Low levels of a power-law potential, bounded by tangent power laws

In the continuum in three dimensions, H = −∇² + V(r) (ħ = 1, mass ½), with V(r) = r⁵. A level (n,ℓ) has n radial nodes and angular momentum ℓ. Bound (0,0), (0,1), (1,1), (0,3), (2,0), (1,2), (0,4), (2,1) and (3,0), with errors relative to each level's kinetic energy.

Bounds are rounded outwards (lower ones down, upper ones up). Errors and gaps come from the printed numbers.

Here V′ = 5r⁴ is positive, and V″ = 20r³. If V is a convex function of h(r), each tangent c + a h lies below V and bounds every level from below, by min–max. Concavity gives upper bounds. Any contact radius t is valid. The tables round the best t, and give the tangent's a and c, the level in the potential a h, and the bound that results. Errors are measured from the middle of the node count's intervals, in the last table.

For h = r², rV″ − V′ = 15r⁴ is positive, so V is convex in h. Then a = 2.5t³ and c = −1.5t⁵. The oscillator gives E ≥ c + M√a, with M = 4n + 2ℓ + 3. This is best where t³V′ = 5t⁷ equals 0.5M².
level | M | t | a | c | level of a h | lower | error
(0,0) | 3 | 0.99 | 2.4257 | −1.426 | 4.672 | 3.24 | 29%
(0,1) | 5 | 1.14 | 3.704 | −2.888 | 9.623 | 6.73 | 20%
(1,1) | 9 | 1.35 | 6.151 | −6.73 | 22.32 | 15.5 | 25%
(0,3) | 9 | 1.35 | 6.151 | −6.73 | 22.32 | 15.5 | 13%
(2,0) | 11 | 1.43 | 7.311 | −8.97 | 29.74 | 20.7 | 27%
(1,2) | 11 | 1.43 | 7.311 | −8.97 | 29.74 | 20.7 | 22%
(0,4) | 11 | 1.43 | 7.311 | −8.97 | 29.74 | 20.7 | 11%
(2,1) | 13 | 1.5 | 8.438 | −11.39 | 37.76 | 26.3 | 25%
(3,0) | 15 | 1.56 | 9.491 | −13.86 | 46.21 | 32.3 | 26%

For h = r⁴, rV″ − 3V′ = 5r⁴ is positive, so V is convex in h. Then a = 1.25t and c = −0.25t⁵. By scaling, E ≥ c + ε a^(1/3), where ε is a node-count bound for −∇² + r⁴.
level | ε | t | a | c | level of a h | lower | error
(0,0) | 3.7996 | 1.02 | 1.275 | −0.276 | 4.120 | 3.84 | 8.5%
(0,1) | 7.1084 | 1.17 | 1.4625 | −0.548 | 8.069 | 7.52 | 5.8%
(1,1) | 16.032 | 1.39 | 1.7375 | −1.297 | 19.274 | 17.97 | 6.5%
(0,3) | 14.923 | 1.37 | 1.7125 | −1.207 | 17.854 | 16.64 | 3.7%
(2,0) | 21.238 | 1.47 | 1.8375 | −1.72 | 26.01 | 24.2 | 7.3%
(1,2) | 20.643 | 1.46 | 1.825 | −1.66 | 25.23 | 23.5 | 6.4%
(0,4) | 19.301 | 1.44 | 1.8000 | −1.548 | 23.479 | 21.93 | 3.1%
(2,1) | 26.35 | 1.54 | 1.925 | −2.17 | 32.78 | 30.6 | 6.7%
(3,0) | 32.098 | 1.61 | 2.013 | −2.70 | 40.53 | 37.8 | 6.8%

For h = r⁶, rV″ − 5V′ = −5r⁴ is negative, so V is concave in h. Then a = 5/(6t) and c = t⁵/6. By scaling, E ≤ c + ε a^(1/4), where ε is a node-count bound for −∇² + r⁶.
level | ε | t | a | c | level of a h | upper | error
(0,0) | 4.3386 | 1.04 | 0.8013 | 0.203 | 4.105 | 4.31 | 7.6%
(0,1) | 8.4655 | 1.18 | 0.7062 | 0.381 | 7.760 | 8.15 | 5.4%
(1,1) | 21.27 | 1.41 | 0.59102 | 0.929 | 18.650 | 19.58 | 5.4%
(0,3) | 18.903 | 1.38 | 0.60386 | 0.834 | 16.663 | 17.50 | 3.3%
(2,0) | 29.3 | 1.5 | 0.5556 | 1.27 | 25.30 | 26.6 | 5.8%
(1,2) | 28.079 | 1.49 | 0.55928 | 1.224 | 24.282 | 25.51 | 5.1%
(0,4) | 25.042 | 1.46 | 0.57078 | 1.106 | 21.766 | 22.88 | 2.9%
(2,1) | 37.245 | 1.57 | 0.5308 | 1.59 | 31.79 | 33.4 | 5.6%
(3,0) | 46.596 | 1.64 | 0.5081 | 1.98 | 39.34 | 41.4 | 5.9%

A validated node count gives the true levels. They are shown with the gap between the best bounds above and the uncertified kinetic energy and mean radius:
level | E between | envelope gap | ⟨T⟩ | ⟨r⟩
(0,0) | 4.089 and 4.090 | 16% | 2.92 | 0.829
(0,1) | 7.847 and 7.848 | 11% | 5.61 | 1.02
(1,1) | 18.848 and 18.849 | 12% | 13.5 | 1.12
(0,3) | 17.092 and 17.093 | 7.0% | 12.2 | 1.27
(2,0) | 25.535 and 25.536 | 13% | 18.2 | 1.13
(1,2) | 24.618 and 24.619 | 11% | 17.6 | 1.22
(0,4) | 22.422 and 22.423 | 5.9% | 16.0 | 1.36
(2,1) | 32.12 and 32.13 | 12% | 22.9 | 1.21
(3,0) | 39.73 and 39.74 | 13% | 28.4 | 1.23

Of the eight steps between these levels in order of energy, the envelopes prove (0,0) < (0,1), (0,1) < (0,3), (0,3) < (1,1), (1,1) < (0,4), (0,4) < (1,2), (2,0) < (2,1) and (2,1) < (3,0). Convexity in r² itself (Baumgartner–Grosse–Martin) puts (1,1) above (0,3), (2,0) above (1,2) and (1,2) above (0,4), in fact by 1.8, 0.92 and 2.2.